Choosing operators to bound an ionization energy: one C–C π bond and one C–H σ bond of cis-hex-3-ene-1,5-diyne with its C6–H10 bond stretched to 2.10 Å

cis-hex-3-ene-1,5-diyne (C₆H₄, SMILES C#C/C=C\C#C, with its heavy atoms numbered from the left), with its C6–H10 bond stretched from 1.05 to 2.10 Å. Bond lengths in Å: C5–C6 1.20. We keep 4 electrons in 4 atom-centred combinations of RHF/6-31G orbitals, and freeze the other 36. They are 1 = sp(C6→H10), 2 = s(H10), 3 = p(C5), 4 = p(C6).

Let a_p and b_p remove an up and a down electron from orbital p, and E_pq = a_p†a_q + b_p†b_q. Then H = Σ h_pq E_pq + ½ Σ (pq|rs) (E_pq E_rs − δ_qr E_ps) is defined by these rounded integrals, with h_pq = h_qp and (pq|rs) = (qp|rs) = (rs|pq). Any others are set to zero. That can drop small repulsion integrals, apart from their mean field, which we add to h. With that and the rounding, this H is only a model of the active space. Energies are in millihartree.
h11 = −1721, h22 = −1189, h33 = −1164, h44 = −1495, h12 = −74, h14 = −1, h24 = 1, h34 = −175
(11|11) = 683, (11|22) = 314, (11|33) = 296, (11|44) = 565, (22|22) = 669, (22|33) = 159, (22|44) = 246, (33|33) = 647, (33|44) = 354, (44|44) = 628
(12|12) = 7, (13|13) = 4, (14|14) = 72, (34|34) = 6
(11|12) = −13, (11|34) = −18, (22|12) = −15, (22|34) = −4, (33|12) = −6, (33|34) = −11, (44|12) = −15, (44|34) = −10
(13|14) = −10

Let E₁ be the lowest energy of this finite-basis H for 4 electrons with total spin 0 (sector 1), and E₂ that for 3 electrons with total spin 1/2 (sector 2), in the same orbitals. To bound E₂ − E₁ we need both energies from both sides. ⟨H⟩ is linear in the moments γ_pq = ⟨E_pq⟩ and Γ(pq|rs) = ⟨E_pq E_rs⟩ − δ_qr γ_ps, the spin-free one- and two-electron reduced density matrices (RDMs). As H is real, we can take the state to be real, with γ_pq = γ_qp and Γ(pq|rs) = Γ(rs|pq) = Γ(qp|sr). Minimizing ⟨H⟩ over all values of the moments that meet a chosen set of necessary conditions is a semidefinite program, and gives a lower bound (the variational 2-RDM method, or bootstrap).

Our operators are the excitations E_pq, the triplet excitations M_pq = √6 b_p†a_q, the singlet pairs S_pq = b_q a_p + b_p a_q, the triplet pairs T_pq = √6 a_q a_p, the hole pairs S† and T†, and c_p = √2 a_p and c†. The square roots only clear fractions. Averaging a state over all directions of its spin leaves γ and Γ unchanged, so we always do so, for trial states too. Then γ and Γ determine the averages of our operators' products. Normal ordering gives
⟨E_pq†E_rs⟩ = δ_pr γ_qs + Γ(qp|rs)
⟨M_pq†M_rs⟩ = 3δ_pr γ_qs − Γ(qp|rs) − 2Γ(qs|rp)
⟨S_pq†S_rs⟩ = Γ(pr|qs) + Γ(ps|qr)
For holes, add 2δ_pq w_rs + 2δ_rs w_pq − δ_ps w_rq − δ_rq w_ps to each Γ(pq|rs), where w = δ − γ.

The N-representability conditions that we impose are:
- Sum rules, two for the number of electrons and one for the total spin: in sector 1, Σ γ_pp = 4, Σ_r Γ(pq|rr) = 3γ_pq and Σ_r Γ(pr|rq) = 0, and in sector 2, Σ γ_pp = 3, Σ_r Γ(pq|rr) = 2γ_pq and Σ Γ(pq|qp) = 0.
- Box bounds: 0 ≤ γ_pp ≤ 2, 0 ≤ Γ(pp|qq) ≤ 4, and any other γ is within ±1 and Γ within ±2.
- ⟨A†A⟩ ≥ 0 for each single operator A above.
- The square O†O has ⟨O†O⟩ ≥ 0 for every real combination O of the operators in a chosen basis, so that their moment matrix ⟨A†B⟩ is positive semidefinite. It has a block for each type of operator, and the constant 1 counts as type E. Complete blocks give the P (S, T), Q (S†, T†) and G (E, M) conditions.

This H is small enough to diagonalize, so we do that first. To make a trial state for each sector, we take the main kets of its exact lowest state, and optimize and round their amplitudes. Each trial state, which we don't normalize, gives an upper bound. In its kets, pq creates the singlet pair a_p†b_q† + a_q†b_p†, pp creates a_p†b_p†, and a lone p creates a_p†.
ψ₁ = 50|12 34⟩ + 34|12 44⟩ + 31|12 33⟩ + 29|11 34⟩ + 23|11 33⟩ + 19|11 44⟩ + 17|22 34⟩ + 15|22 44⟩ + 10|22 33⟩ + 7|14 23⟩
Its energy is U₁ ≈ −4061.379, and its correlation energy, counted from the determinant of its most occupied natural orbitals, is 90. The orbitals hold 1.10, 0.90, 0.98 and 1.02 electrons.

ψ₂ = 20|11 3⟩ + 17|12 4⟩ + 16|11 4⟩ + 16|12 3⟩ + 4|22 4⟩ + 3|14 2⟩ + 3|22 3⟩ + 2|13 2⟩ − 2|44 3⟩
Its energy is U₂ ≈ −3640.535. The orbitals hold 1.38, 0.61, 0.53 and 0.47 electrons, each rounded separately. We also solve each sector with complete blocks beforehand, and use those bounds and the exact energies to decide when to stop.

Each sector's gap is its U minus its lower bound, a gain is a rise of that bound, and the window on E₂ − E₁ is the sum of the two gaps. We use one basis for both sectors. We start with these operators in the basis:
Complete blocks: S, T
The bounds are then −4299.6 and −3712.7.

At each step we look for single operators or groups of up to three that would rule out either sector's minimizer, and shortlist them by cheap estimates that use the trial states. We try each candidate by solving both sectors again, and keep the one that narrows the window most per operator. Those that we show or work through are picked afterwards: the winner, the best for each sector alone, and a sample that favours the better ones. We give each with the lowest eigenvalue that its block would have at each sector's minimizer. It can gain only where that is negative. Choices are made before rounding, and ties or very near ties are broken arbitrarily. Gains, losses and computed bounds follow from the rounded gaps, so a very small gain or loss shows as zero. Moments, matrix entries, weights and other diagnostics are each rounded from unrounded values, so they can disagree in the last digits, or show as zero when small. Numbers are computed in floating point unless they are called proved. Proved bounds are rounded outwards, and their differences come from the printed numbers. By the minimizer we mean the optimal moments, taken near their analytic centre if they aren't unique.

Step 1. The gaps are 238.2 and 72.2. We try 14 candidates, and show 9.
The minimizer in sector 1 has Γ(33|34) = 0.02 (0.45 in ψ₁; coefficient −22 in ⟨H⟩, counting every term with this moment), Γ(33|44) = 0.07 (0.67 in ψ₁), Γ(33|33) = 0.01 (0.31 in ψ₁), γ33 = 1.00, γ34 = 0.99, γ44 = 0.99 and Γ(34|43) = 0.07. For O = S33† + S34†,
⟨O†O⟩ = [4 − 4γ33 + 2Γ(33|33)] + [2 − γ33 − γ44 + Γ(33|44) + Γ(34|43)] + 2[2Γ(33|34) − 2γ34] = 0.02 + 0.15 − 3.88 = −3.71, against 0.10 in ψ₁.
add | eigenvalue in sector 1 | in sector 2 | gain in sector 1 | in sector 2
M13, M14, M23 | −3.8 | −1.2 | 123.8 | 37.0
M13, M23 | −2.8 | −0.91 | 119.6 | 35.6
M14, M23 | −2.7 | −0.69 | 77.9 | 22.1
M32, M41 | −2.6 | −0.75 | 75.1 | 15.1
M32, M42 | −2.8 | −0.80 | 106.1 | 15.5
S11†, S12† | −1.7 | −1.1 | 54.5 | 37.9
S11†, S12†, S22† | −2.5 | −1.3 | 132.3 | 49.5
S12†, S22† | −1.9 | −0.27 | 120.7 | 17.2
S33†, S34† | −1.9 | −0.86 | 112.5 | 26.7
We keep M13 and M23.

The dual solution is a certificate: it writes ⟨H⟩ as the bound plus nonnegative terms, such as weighted squares. A term's slack is its value in ψ, so the slacks add up to the gap and show where the bound, or ψ, falls short. In a tight certificate, an operator's square can therefore have a large weight only if the operator nearly annihilates ψ. A certificate's split into squares isn't unique, so squares that we quote in different places can come from different splits.

Step 2. The gaps are 118.6 and 36.6. We try 22 candidates, and show 9.
Sector 1. Terms with most slack, taking at most one from each block: the square of S44 + 0.88 S33 + 0.69 S22 − 0.67 S34 + … with weight 25 has 24; the square of S22† with weight 36 has 22; the square of T14 − 0.43 T13 − 0.36 T24 + 0.16 T23 + … with weight 46 has 21.
Sector 1. The off-diagonal moments that lower the minimizer's energy most, relative to ψ₁, are Γ(14|14) = −0.24 (0.00 in ψ₁; coefficient 72 in ⟨H⟩) and Γ(13|41) = −0.31 (−0.51 in ψ₁; coefficient −20 in ⟨H⟩).
The minimizer in sector 1 has Γ(22|44) = 1.62 (0.94 in ψ₁), Γ(22|34) = 1.21 (0.84 in ψ₁; coefficient −8 in ⟨H⟩), Γ(23|42) = −0.16 (−0.42 in ψ₁; coefficient 0 in ⟨H⟩), γ22 = 1.01, Γ(22|33) = 1.00, Γ(23|32) = 0.00 and Γ(24|42) = −0.40. For O = M42 + 0.8 M32,
⟨O†O⟩ = [3γ22 − 2Γ(22|44) − Γ(24|42)] + 0.64[3γ22 − 2Γ(22|33) − Γ(23|32)] − 1.6[2Γ(22|34) + Γ(23|42)] = 0.19 + 0.66 − 3.62 = −2.77, against 0.13 in ψ₁.
add | eigenvalue 1 | eigenvalue 2 | gain 1 | gain 2
E11, E33, E43 | −0.60 | −0.37 | 10.7 | 9.5
M12, M32, M42 | −2.4 | −1.2 | 28.6 | 2.5
M14 | −0.25 | −0.14 | 4.2 | 1.4
M22 | −0.000022 | −0.15 | 0.0 | 0.3
M32, M42 | −2.4 | −0.53 | 28.5 | 2.1
M34 | −0.00038 | −0.010 | 0.0 | 0.2
M42 | −1.1 | −0.19 | 6.1 | 1.0
S11†, S12† | 0.28 | −0.44 | 0.0 | 5.8
S33†, S34†, S44† | −1.3 | −0.65 | 16.4 | 8.0
We keep M32 and M42. The operator M32 + M42 puts an electron into the bonding combination of p(C5) and p(C6), φ3 + φ4 (where φ_p is orbital p), which already holds 1.93 electrons. So its square averages to only 0.18 in ψ₁, against 1.5 for M32 alone. The new certificate in sector 1 has M32 in the square of M42 + 0.67 M32 − 0.08 M13 − 0.04 M23, with weight 13.

Step 3. The gaps are 90.1 and 34.5. We try 20 candidates, and show 7.
The minimizer in sector 2 has Γ(12|34) = 0.64 (0.45 in ψ₂; coefficient 0 in ⟨H⟩). For A = M14, B = M23 and C = M42,
⟨A†A⟩ = 3γ44 − 2Γ(11|44) − Γ(14|41) = 0.92
⟨A†B⟩ = −2Γ(12|34) − Γ(14|32) = −1.20, ⟨B†B⟩ = 3γ33 − 2Γ(22|33) − Γ(23|32) = 1.27
⟨A†C⟩ = −3Γ(14|24) = 0.27, ⟨B†C⟩ = −3Γ(23|24) = 0.00, ⟨C†C⟩ = 3γ22 − 2Γ(22|44) − Γ(24|42) = 0.53
So O = A + 0.8B − 0.4C has ⟨O†O⟩ = −0.32, against 0.24 in ψ₂.
add | eigenvalue 1 | eigenvalue 2 | gain 1 | gain 2
E11, E22, E44 | −0.40 | 0.038 | 13.4 | 0.0
E11, E33, E43 | −0.24 | −0.26 | 4.8 | 9.0
E12, E22, E44 | −0.37 | −0.054 | 12.7 | 0.7
M14 | −0.17 | −0.25 | 1.4 | 4.4
M24 | −0.051 | −0.23 | 0.9 | 4.6
M33 | −0.025 | −0.037 | 0.1 | 0.2
M41 | −0.11 | −0.074 | 1.5 | 0.6
We keep M14, which moves an electron from p(C6) to sp(C6→H10) and flips its spin. The operator M14 − 0.9 M13 takes an electron from the antibonding combination of p(C6) and p(C5), φ4 − 0.9φ3, which holds only 0.009 electrons. So its square averages to only 0.036 in ψ₂, against 0.57 for M14 alone. The new certificate in sector 2 has M14 in the square of M14 + 0.62 M23 − 0.47 M42 − 0.41 M13 + …, with weight 17.

Step 4. The gaps are 88.7 and 30.1. We try 19 candidates, and show 8.
The minimizer in sector 1 has Γ(22|44) = 1.40 (0.94 in ψ₁), γ22 = 1.02, γ44 = 0.97, Γ(12|21) = 0.79, Γ(12|22) = 0.20, Γ(12|44) = 0.82, Γ(22|22) = 0.04 and Γ(44|44) = 0.26. For O = E22 − E44 + 0.3 E12,
⟨O†O⟩ = [γ22 + Γ(22|22)] + [γ44 + Γ(44|44)] + 0.09[γ22 + Γ(12|21)] − 2Γ(22|44) + 0.6Γ(12|22) − 0.6Γ(12|44) = 1.06 + 1.23 + 0.16 − 2.80 + 0.12 − 0.49 = −0.72, against 0.35 in ψ₁.
add | eigenvalue 1 | eigenvalue 2 | gain 1 | gain 2
E11, E33, E43 | −0.27 | −0.27 | 5.9 | 7.7
E12, E22, E44 | −0.34 | −0.055 | 13.1 | 0.7
E22, E44 | −0.25 | 0.042 | 7.7 | 0.0
M11 | −0.042 | −0.35 | 0.3 | 0.3
M24 | −0.045 | −0.35 | 0.6 | 2.0
M43 | −0.017 | −0.065 | 0.1 | 0.1
S11†, S12† | 0.022 | −0.32 | 0.0 | 5.4
S12†, S22† | −0.50 | 0.012 | 8.4 | 0.0
We keep E12, E22 and E44. The new certificate in sector 1 has E12 in the square of E44 − 0.9 E22 − 0.3 E12, with weight 36, and its cross terms with E12 supply −22 of the coefficient −30 of Γ(12|44) in ⟨H⟩.

Step 5. The gaps are 75.6 and 29.43. We try 25 candidates, and show 11.
The minimizer in sector 2 has Γ(14|22) = 0.41 (0.00 in ψ₂; coefficient 0 in ⟨H⟩), Γ(22|44) = 0.54 (0.32 in ψ₂), γ22 = 0.64, γ44 = 0.59, Γ(14|41) = −0.36, Γ(14|44) = 0.00, Γ(22|22) = 0.01 and Γ(44|44) = 0.02. For O = E14 − E22 + 0.7 E44,
⟨O†O⟩ = [γ44 + Γ(14|41)] + [γ22 + Γ(22|22)] + 0.49[γ44 + Γ(44|44)] − 2Γ(14|22) + 1.4Γ(14|44) − 1.4Γ(22|44) = 0.23 + 0.65 + 0.30 − 0.82 + 0.00 − 0.76 = −0.40, against 0.51 in ψ₂.
add | eigenvalue 1 | eigenvalue 2 | gain 1 | gain 2
1 | −0.13 | −0.061 | 13.3 | 1.71
E11 | −0.33 | −0.034 | 13.7 | 0.66
E14 | −0.078 | −0.28 | 0.0 | 0.24
E21 | −0.0062 | −0.012 | 0.3 | 0.21
E33 | −0.13 | −0.13 | 5.5 | 3.55
E34 | −0.12 | −0.16 | 6.6 | 3.51
E43 | −0.034 | −0.022 | 3.1 | 0.92
M24 | −0.0064 | −0.23 | 0.1 | 1.38
M31 | −0.071 | −0.0024 | 0.8 | 0.05
S11†, S12† | −0.11 | −0.32 | 0.5 | 5.57
S33†, S34† | −0.49 | −0.038 | 3.6 | 0.04
We keep the constant.

Step 6. The gaps are 62.3 and 27.72. We try 26 candidates, and show 9.
Sector 1. Slack in each block or other part of the certificate, leaving out any that rounds to zero: single operators 4, E 8, M 11, S 32, T 7.
Sector 1. Terms with most slack: the square of S24 + 0.97 S14 − 0.71 S23 − 0.69 S13 with weight 44 has 15; the square of M13 + 0.49 M23 − 0.15 M14 − 0.04 M32 + … with weight 34 has 11.
The minimizer in sector 2 has Γ(11|11) = 0.24 (0.80 in ψ₂), Γ(11|22) = 0.403 (0.58 in ψ₂), γ11 = 1.121, γ22 = 0.584 and Γ(22|22) = 0.02. For O = E11 + 0.8 E22 − 1.5,
⟨O†O⟩ = [γ11 + Γ(11|11)] + 0.64[γ22 + Γ(22|22)] + 2.25 + 1.6Γ(11|22) − 3γ11 − 2.4γ22 = 1.361 + 0.387 + 2.250 + 0.645 − 3.363 − 1.402 = −0.122, against 0.16 in ψ₂.
add | eigenvalue 1 | eigenvalue 2 | gain 1 | gain 2
E11 | −0.063 | −0.033 | 12.8 | 5.61
E21 | −0.010 | −0.0040 | 1.8 | 0.24
E34 | −0.0070 | −0.057 | 0.5 | 1.83
E41 | −0.0056 | −0.047 | 0.0 | 0.13
M41 | −0.25 | −0.028 | 2.0 | 0.59
M43 | −0.048 | −0.085 | 0.0 | 0.18
M44 | −0.016 | −0.072 | 0.0 | 0.19
S11†, S33†, S34† | −0.72 | −0.13 | 15.0 | 0.87
S33†, S34†, S44† | −0.64 | −0.45 | 12.8 | 6.27
We keep E11, which counts the electrons in sp(C6→H10). The sum E11 + E22 counts the electrons in sp(C6→H10) and s(H10) together, and that number fluctuates much less than its parts: its variance is 0 in ψ₁, against 0.20 for E11 alone. The new certificate in sector 1 has E11 in the square of E11 + 0.46 E22 − 0.16 E12 − 1.81 + …, with weight 138, and its cross terms with E11 supply −44 of the coefficient −148 of γ12 in ⟨H⟩.

Step 7. The gaps are 49.5 and 22.11. We try 25 candidates, and show 7.
Sector 2. Slack by part: E 5.1, M 2.8, S 5.4, T 8.8.
Sector 2. Terms with most slack: the square of T23 − 0.98 T14 + 0.63 T24 + 0.05 T13 + … with weight 23 has 7; the square of E11 + 0.45 E22 − 0.26 E12 − 1.45 + … with weight 130 has 4.5.
The minimizer in sector 1 has Γ(24|33) = −0.23 (0.00 in ψ₁; coefficient 0 in ⟨H⟩) and Γ(34|44) = 0.55 (0.48 in ψ₁; coefficient −20 in ⟨H⟩). For A = M34, B = M44 and C = M32,
⟨A†A⟩ = 3γ44 − 2Γ(33|44) − Γ(34|43) = 0.90
⟨A†B⟩ = −3Γ(34|44) = −1.65, ⟨B†B⟩ = 3γ44 − 3Γ(44|44) = 1.68
⟨A†C⟩ = 3γ24 − Γ(23|34) − 2Γ(24|33) = 0.33, ⟨B†C⟩ = −Γ(23|44) − 2Γ(24|43) = 0.54, ⟨C†C⟩ = 3γ22 − 2Γ(22|33) − Γ(23|32) = 1.39
So O = A + 0.8B − 0.4C has ⟨O†O⟩ = −1.1, against 0.29 in ψ₁.
add | eigenvalue 1 | eigenvalue 2 | gain 1 | gain 2
E13 | −0.072 | −0.24 | 0.1 | 0.26
E21 | −0.041 | −0.019 | 5.1 | 2.97
E43 | −0.057 | −0.017 | 14.9 | 4.37
M34, M44 | −1.3 | −0.0058 | 6.5 | 0.08
M41 | −0.52 | −0.031 | 5.7 | 0.63
S11†, S24† | 0.10 | −0.23 | 0.0 | 0.17
S12†, S22† | −0.035 | 0.074 | 0.6 | 0.00
We keep E43, which moves an electron from p(C5) to p(C6). The operator E43 − E44 takes an electron from the antibonding combination of p(C5) and p(C6), φ3 − φ4, which holds only 0.07 electrons. So its square averages to only 0.18 in ψ₁, against 1.6 for E43 alone. The new certificate in sector 1 has E43 in the square of E11 + 0.84 E44 − 0.46 E43 − 2.25 + …, with weight 154.

Step 8. The gaps are 34.6 and 17.74. We try 25 candidates, and show 9.
The minimizer in sector 1 has Γ(13|14) = −0.25 (0.00 in ψ₁; coefficient −20 in ⟨H⟩) and Γ(13|13) = −0.16 (0.00 in ψ₁; coefficient 4 in ⟨H⟩). For A = S11†, B = S33† and C = S34†,
⟨A†A⟩ = 4 − 4γ11 + 2Γ(11|11) = 0.06
⟨A†B⟩ = 2Γ(13|13) = −0.32, ⟨B†B⟩ = 4 − 4γ33 + 2Γ(33|33) = 0.61
⟨A†C⟩ = 2Γ(13|14) = −0.50, ⟨B†C⟩ = −2γ34 + 2Γ(33|34) = −0.99, ⟨C†C⟩ = 2 − γ33 − γ44 + Γ(33|44) + Γ(34|43) = 1.38
So O = A + 0.9B + 0.7C has ⟨O†O⟩ = −1.3, against 0.22 in ψ₁.
add | eigenvalue 1 | eigenvalue 2 | gain 1 | gain 2
E13 | −0.047 | −0.26 | 0.0 | 0.26
E13, E14, E24 | −0.25 | −0.51 | 0.9 | 0.29
E21 | −0.082 | −0.016 | 7.2 | 2.27
E34 | −0.074 | −0.010 | 8.2 | 0.82
M11 | −0.10 | −0.29 | 0.0 | 0.26
M21 | −0.19 | −0.28 | 0.0 | 0.24
M24 | −0.081 | −0.013 | 0.3 | 0.25
M41 | −0.41 | −0.017 | 2.5 | 0.26
S11†, S33†, S34† | −0.56 | −0.042 | 6.9 | 0.09
We keep E21, which moves an electron from sp(C6→H10) to s(H10).

Step 9. The gaps are 27.43 and 15.47. We try 25 candidates, and show 9.
Sector 2. Terms with most slack: the square of T23 − 0.92 T14 + 0.88 T24 + … with weight 11 has 4.5; the square of M14 + 0.76 M23 − 0.52 M42 − 0.39 M32 + … with weight 6.7 has 2.5; the square of S14 − 0.29 S13 − 0.27 S22 − 0.23 S44 + … with weight 55 has 1.9.
The minimizer in sector 1 has Γ(13|14) = −0.30 (0.00 in ψ₁; coefficient −20 in ⟨H⟩) and Γ(14|14) = −0.25 (0.00 in ψ₁; coefficient 72 in ⟨H⟩). For A = S11†, B = S44† and C = S34†,
⟨A†A⟩ = 4 − 4γ11 + 2Γ(11|11) = 0.24
⟨A†B⟩ = 2Γ(14|14) = −0.50, ⟨B†B⟩ = 4 − 4γ44 + 2Γ(44|44) = 0.70
⟨A†C⟩ = 2Γ(13|14) = −0.61, ⟨B†C⟩ = −2γ34 + 2Γ(34|44) = −0.83, ⟨C†C⟩ = 2 − γ33 − γ44 + Γ(33|44) + Γ(34|43) = 1.40
So O = A + 0.8B + 0.7C has ⟨O†O⟩ = −1.2, against 0.25 in ψ₁.
add | eigenvalue 1 | eigenvalue 2 | gain 1 | gain 2
E13, E14, E24 | −0.29 | −0.58 | 2.56 | 0.72
E13, E14, E34 | −0.21 | −0.58 | 7.46 | 0.68
E23 | −0.016 | −0.035 | 0.06 | 0.28
E32 | −0.020 | −0.012 | 0.08 | 0.24
E34 | −0.026 | −0.0042 | 7.34 | 0.38
M11 | −0.18 | −0.25 | 0.07 | 0.28
M41 | −0.47 | −0.017 | 3.15 | 0.47
S11†, S33†, S34† | −0.61 | −0.014 | 11.31 | 0.02
S11†, S34†, S44† | −0.57 | −0.086 | 6.62 | 0.44
We keep E34, which moves an electron from p(C6) to p(C5).

Step 10. The gaps are 20.09 and 15.09. We try 24 candidates, and show 10.
Sector 1. Terms with most slack: the square of S11 + 0.98 S44 − 0.5 S34 − 0.35 S12 + … with weight 20 has 7; the square of T34 − 0.03 T12 + … with weight 101 has 1.8.
The minimizer in sector 1 has Γ(13|14) = −0.27 (0.00 in ψ₁; coefficient −20 in ⟨H⟩) and Γ(14|24) = −0.10 (0.00 in ψ₁; coefficient 0 in ⟨H⟩). For A = M14, B = M31, C = M23 and D = M42,
⟨A†A⟩ = 3γ44 − 2Γ(11|44) − Γ(14|41) = 1.57
⟨A†B⟩ = −3Γ(13|14) = 0.82, ⟨B†B⟩ = 3γ11 − 2Γ(11|33) − Γ(13|31) = 1.55
⟨A†C⟩ = −2Γ(12|34) − Γ(14|32) = −1.55, ⟨B†C⟩ = −3Γ(13|23) = 0.10, ⟨C†C⟩ = 3γ33 − 2Γ(22|33) − Γ(23|32) = 1.77
⟨A†D⟩ = −3Γ(14|24) = 0.29, ⟨B†D⟩ = −2Γ(12|43) − Γ(13|42) = −1.03, ⟨C†D⟩ = −3Γ(23|24) = −0.15, ⟨D†D⟩ = 3γ22 − 2Γ(22|44) − Γ(24|42) = 1.12
So O = A − 0.8B + 0.7C − 0.7D has ⟨O†O⟩ = −1.0, against 1.1 in ψ₁.
add | eigenvalue 1 | eigenvalue 2 | gain 1 | gain 2
E13, E14, E24 | −0.76 | −0.72 | 0.35 | 1.38
E14 | −0.44 | −0.39 | 0.11 | 0.30
E23 | −0.31 | −0.12 | 0.09 | 0.27
E31 | −0.23 | −0.066 | 0.11 | 0.28
E32 | −0.31 | −0.033 | 0.11 | 0.24
M11, M22 | −1.6 | −0.91 | 0.10 | 0.29
M24 | −0.013 | −0.026 | 0.08 | 0.62
M31 | −0.42 | −0.00055 | 3.33 | 0.01
M41 | −0.44 | −0.016 | 2.25 | 0.51
S11†, S24† | −0.13 | −0.23 | 0.02 | 0.14
We keep M31, which moves an electron from sp(C6→H10) to p(C5) and flips its spin.

Step 11. The gaps are 16.76 and 15.08. We try 23 candidates, and show 7.
The minimizer in sector 1 has Γ(13|14) = −0.14 (0.00 in ψ₁; coefficient −20 in ⟨H⟩) and Γ(14|14) = −0.15 (0.00 in ψ₁; coefficient 72 in ⟨H⟩). For A = M31, B = M41 and C = M14,
⟨A†A⟩ = 3γ11 − 2Γ(11|33) − Γ(13|31) = 1.52
⟨A†B⟩ = −2Γ(11|34) − Γ(13|41) = −1.55, ⟨B†B⟩ = 3γ11 − 2Γ(11|44) − Γ(14|41) = 1.80
⟨A†C⟩ = −3Γ(13|14) = 0.43, ⟨B†C⟩ = −3Γ(14|14) = 0.45, ⟨C†C⟩ = 3γ44 − 2Γ(11|44) − Γ(14|41) = 1.61
So O = A + 0.9B − 0.5C has ⟨O†O⟩ = −0.24, against 0.55 in ψ₁.
add | eigenvalue 1 | eigenvalue 2 | gain 1 | gain 2
E13 | −0.015 | −0.41 | 0.01 | 0.29
E14 | −0.038 | −0.39 | 0.02 | 0.29
M41 | −0.33 | −0.020 | 2.85 | 0.68
M44 | −0.051 | −0.0026 | 0.02 | 0.07
S11†, S12† | −0.10 | −0.053 | 1.64 | 0.78
S11†, S24† | 0.16 | −0.23 | 0.00 | 0.14
S11†, S33†, S34† | −0.22 | −0.0055 | 2.54 | 0.00
We keep M41, which moves an electron from sp(C6→H10) to p(C6) and flips its spin. The operator M41 + M31 puts an electron into the bonding combination of p(C6) and p(C5), φ4 + φ3, which already holds 1.93 electrons. So its square averages to only 0.19 in ψ₁, against 1.8 for M41 alone. The new certificate in sector 1 has M41 in the square of M31 + 0.9 M41 − 0.64 M14 + 0.49 M42 + …, with weight 6.3, and its cross terms with M41 supply −23 of the coefficient −36 of Γ(11|34) in ⟨H⟩.

Step 12. The gaps are 13.91 and 14.40. We try 22 candidates, and show 10.
Sector 1. Slack by part: E 1.0, M 4.3, S 6.3, T 2.3.
Sector 1. Off the diagonal, the energy is lowered most by Γ(14|14) = −0.09 (0.00 in ψ₁; coefficient 72 in ⟨H⟩), Γ(14|41) = −0.75 (−0.66 in ψ₁; coefficient 72 in ⟨H⟩), Γ(12|44) = 0.86 (0.80 in ψ₁; coefficient −30 in ⟨H⟩) and γ12 = 0.793 (0.782 in ψ₁; coefficient −148 in ⟨H⟩).
The minimizer in sector 2 has Γ(11|13) = 0.29 (0.00 in ψ₂; coefficient 0 in ⟨H⟩) and γ13 = 0.27 (0.00 in ψ₂; coefficient 0 in ⟨H⟩). For A = E14, B = E13, C = E11 and D = E24,
⟨A†A⟩ = γ44 + Γ(14|41) = 0.02
⟨A†B⟩ = γ34 + Γ(13|41) = 0.04, ⟨B†B⟩ = γ33 + Γ(13|31) = 0.09
⟨A†C⟩ = γ14 + Γ(11|14) = 0.44, ⟨B†C⟩ = γ13 + Γ(11|13) = 0.56, ⟨C†C⟩ = γ11 + Γ(11|11) = 1.89
⟨A†D⟩ = Γ(14|42) = −0.22, ⟨B†D⟩ = Γ(13|42) = −0.16, ⟨C†D⟩ = Γ(11|24) = 0.19, ⟨D†D⟩ = γ44 + Γ(24|42) = 0.57
So O = A + 0.9B − 0.5C + 0.5D has ⟨O†O⟩ = −0.62, against 0.68 in ψ₂.
add | eigenvalue 1 | eigenvalue 2 | gain 1 | gain 2
E13, E14, E24 | −0.076 | −0.72 | 0.61 | 1.22
E14 | −0.019 | −0.39 | 0.01 | 0.27
E31 | −0.0053 | −0.061 | 0.00 | 0.23
E32 | −0.015 | −0.027 | 0.01 | 0.18
E42 | −0.0051 | −0.039 | 0.00 | 0.26
M21 | −0.015 | −0.38 | 0.00 | 0.27
M24 | −0.014 | −0.026 | 0.14 | 0.78
M44 | −0.030 | −0.00077 | 0.00 | 0.01
S11†, S12† | −0.059 | −0.061 | 0.86 | 0.93
S23†, S24† | −0.0039 | 1.0 | 0.02 | 0.00
We keep M24, which moves an electron from p(C6) to s(H10) and flips its spin. The operator M24 − 0.9 M23 takes an electron from the antibonding combination of p(C6) and p(C5), φ4 − 0.9φ3, which holds only 0.009 electrons. So its square averages to only 0.032 in ψ₂, against 0.84 for M24 alone. The new certificate in sector 2 has M24 in the square of M23 − 0.58 M24 − 0.35 M42 + 0.33 M14 + …, with weight 26, and its cross terms with M24 supply −92 of the coefficient −350 of γ34 in ⟨H⟩.

Step 13. The gaps are 13.77 and 13.62. We try 23 candidates, and show 9.
The minimizer in sector 2 has Γ(11|11) = 0.602 (0.80 in ψ₂), Γ(11|12) = 0.550 (0.67 in ψ₂; coefficient −26 in ⟨H⟩), γ11 = 1.283, γ12 = 0.761, γ22 = 0.60, Γ(11|22) = 0.54 and Γ(12|21) = 0.54. For O = S11† + 0.3 S12†,
⟨O†O⟩ = [4 − 4γ11 + 2Γ(11|11)] + 0.09[2 − γ11 − γ22 + Γ(11|22) + Γ(12|21)] + 0.6[2Γ(11|12) − 2γ12] = 0.072 + 0.108 − 0.253 = −0.073, against 0.017 in ψ₂.
add | eigenvalue 1 | eigenvalue 2 | gain 1 | gain 2
E23 | −0.012 | −0.12 | 0.00 | 0.22
E24 | −0.0047 | −0.11 | 0.00 | 0.23
E32 | −0.018 | −0.025 | 0.00 | 0.19
M11, M12, M22 | −0.47 | −1.7 | 1.40 | 1.50
M33 | −0.014 | −0.0017 | 0.00 | 0.04
M33, M44 | −0.39 | −0.0039 | 0.12 | 0.07
M34, M44 | −0.39 | −0.0042 | 0.00 | 0.11
S11†, S12† | −0.063 | −0.068 | 0.87 | 0.98
S23†, S24† | −0.0036 | 1.0 | 0.01 | 0.00
We keep M11, M12 and M22. The sum M11 + M22 is √6 times the spin-lowering operator of sp(C6→H10) and s(H10) together, whose spins largely cancel: its square averages to 0.10 in ψ₂, against 1.7 for M11 alone. The new certificate in sector 2 has M11 in the square of M12 − 0.56 M11 − 0.34 M22 + …, with weight 24, and its cross terms with M11 supply −80 of the coefficient −148 of γ12 in ⟨H⟩.

Step 14. The gaps are 12.37 and 12.12. We try 20 candidates, and show 9.
The minimizer in sector 1 has Γ(14|14) = −0.08 (0.00 in ψ₁; coefficient 72 in ⟨H⟩) and γ11 = 1.108 (1.101 in ψ₁). For A = S11†, B = S12† and C = S44†,
⟨A†A⟩ = 4 − 4γ11 + 2Γ(11|11) = 0.215
⟨A†B⟩ = −2γ12 + 2Γ(11|12) = −0.58, ⟨B†B⟩ = 2 − γ11 − γ22 + Γ(11|22) + Γ(12|21) = 1.57
⟨A†C⟩ = 2Γ(14|14) = −0.16, ⟨B†C⟩ = 2Γ(14|24) = −0.09, ⟨C†C⟩ = 4 − 4γ44 + 2Γ(44|44) = 0.55
So O = A + 0.4B + 0.3C has ⟨O†O⟩ = −0.066, against 0.059 in ψ₁.
add | eigenvalue 1 | eigenvalue 2 | gain 1 | gain 2
E13 | −0.000001 | −0.000043 | 0.00 | 0.00
E14 | −0.000050 | −0.00018 | 0.01 | 0.00
E23 | −0.000021 | −0.000002 | 0.01 | 0.00
E24 | −0.000014 | −0.000002 | 0.01 | 0.00
E31 | −0.000012 | −0.000001 | 0.00 | 0.00
M21, M34, M43 | −0.13 | −0.10 | 2.00 | 2.38
M43 | −0.11 | −0.027 | 1.71 | 0.90
M43, M44 | −0.20 | −0.077 | 2.03 | 1.68
S11†, S12†, S44† | −0.056 | −0.055 | 2.01 | 1.10
We keep M43, which moves an electron from p(C5) to p(C6) and flips its spin.

Step 15. The gaps are 10.66 and 11.22. We try 20 candidates, and show 7.
The minimizer in sector 1 has Γ(14|14) = −0.09 (0.00 in ψ₁; coefficient 72 in ⟨H⟩). For A = S44†, B = S11† and C = S34†,
⟨A†A⟩ = 4 − 4γ44 + 2Γ(44|44) = 0.58
⟨A†B⟩ = 2Γ(14|14) = −0.17, ⟨B†B⟩ = 4 − 4γ11 + 2Γ(11|11) = 0.22
⟨A†C⟩ = −2γ34 + 2Γ(34|44) = −0.89, ⟨B†C⟩ = 2Γ(13|14) = −0.08, ⟨C†C⟩ = 2 − γ33 − γ44 + Γ(33|44) + Γ(34|43) = 1.38
So O = A + 0.7B + 0.6C has ⟨O†O⟩ = −0.19, against 0.12 in ψ₁.
add | eigenvalue 1 | eigenvalue 2 | gain 1 | gain 2
E24 | −0.000031 | −0.000002 | 0.00 | 0.00
E31 | −0.000008 | −0.000003 | 0.00 | 0.00
E41 | −0.000025 | −0.000012 | 0.00 | 0.00
M21, M33 | −0.029 | −0.088 | 0.47 | 1.61
M21, M34 | −0.022 | −0.084 | 0.29 | 1.48
M44 | −0.037 | −0.043 | 0.32 | 0.78
S11†, S34†, S44† | −0.10 | 0.014 | 1.66 | 0.00
We keep M44, which flips the spin in p(C6). To see why M44 and M43 go together, note that M44|12 4⟩ = M43|12 3⟩. These kets have amplitudes 17 and 16 in ψ₂, so they cancel in M44 − 1.1 M43. Its square averages to 0.072 in ψ₂, against 1.4 for M44 alone. The new certificate in sector 2 has M44 in the square of M12 − 0.47 M11 + 0.43 M43 − 0.34 M44 + …, with weight 29.

With 21 operators added, the gaps are 10.34 and 10.44. We stop here to keep the program small. Complete blocks would leave 3.95 and 3.80.

The sum-of-squares certificate for the conditions that we chose, rounded to rational numbers and verified in exact arithmetic, proves E₁ ≥ −4071.72. These are some of its main squares:
weight | operator | slack
519 | E22 + 0.56 E11 + 0.42 E44 − 1.99 + … | 0.2
159 | E44 + 0.99 E11 − 0.31 E43 − 2 + … | 0.7
47 | S44 − 0.87 S34 + 0.37 S11 + 0.33 S33 + … | 1.3
19 | M43 − 0.66 M44 + 0.09 M11 + … | 0.5

The sum-of-squares certificate for the conditions that we chose, rounded to rational numbers and verified in exact arithmetic, proves E₂ ≥ −3650.98. These are some of its main squares:
weight | operator | slack
185 | E11 + 0.79 E44 + 0.53 E22 − 1.76 + … | 0.8
29 | M12 − 0.47 M11 + 0.43 M43 − 0.34 M44 + … | 0.7
21 | M23 − 0.59 M24 − 0.43 M42 − 0.36 M32 + … | 2.6
16 | M13 − 0.87 M14 + 0.68 M42 + 0.47 M32 + … | 1.5

With the trial states, we have proved −4071.72 ≤ E₁ ≤ −4061.37 and −3650.98 ≤ E₂ ≤ −3640.53, and so 410.39 ≤ E₂ − E₁ ≤ 431.19. In particular, sector 1 is the lower. This holds for this rounded H, and is not a bound for the real molecule. Our earlier diagonalization gave E₂ − E₁ ≈ 421.01.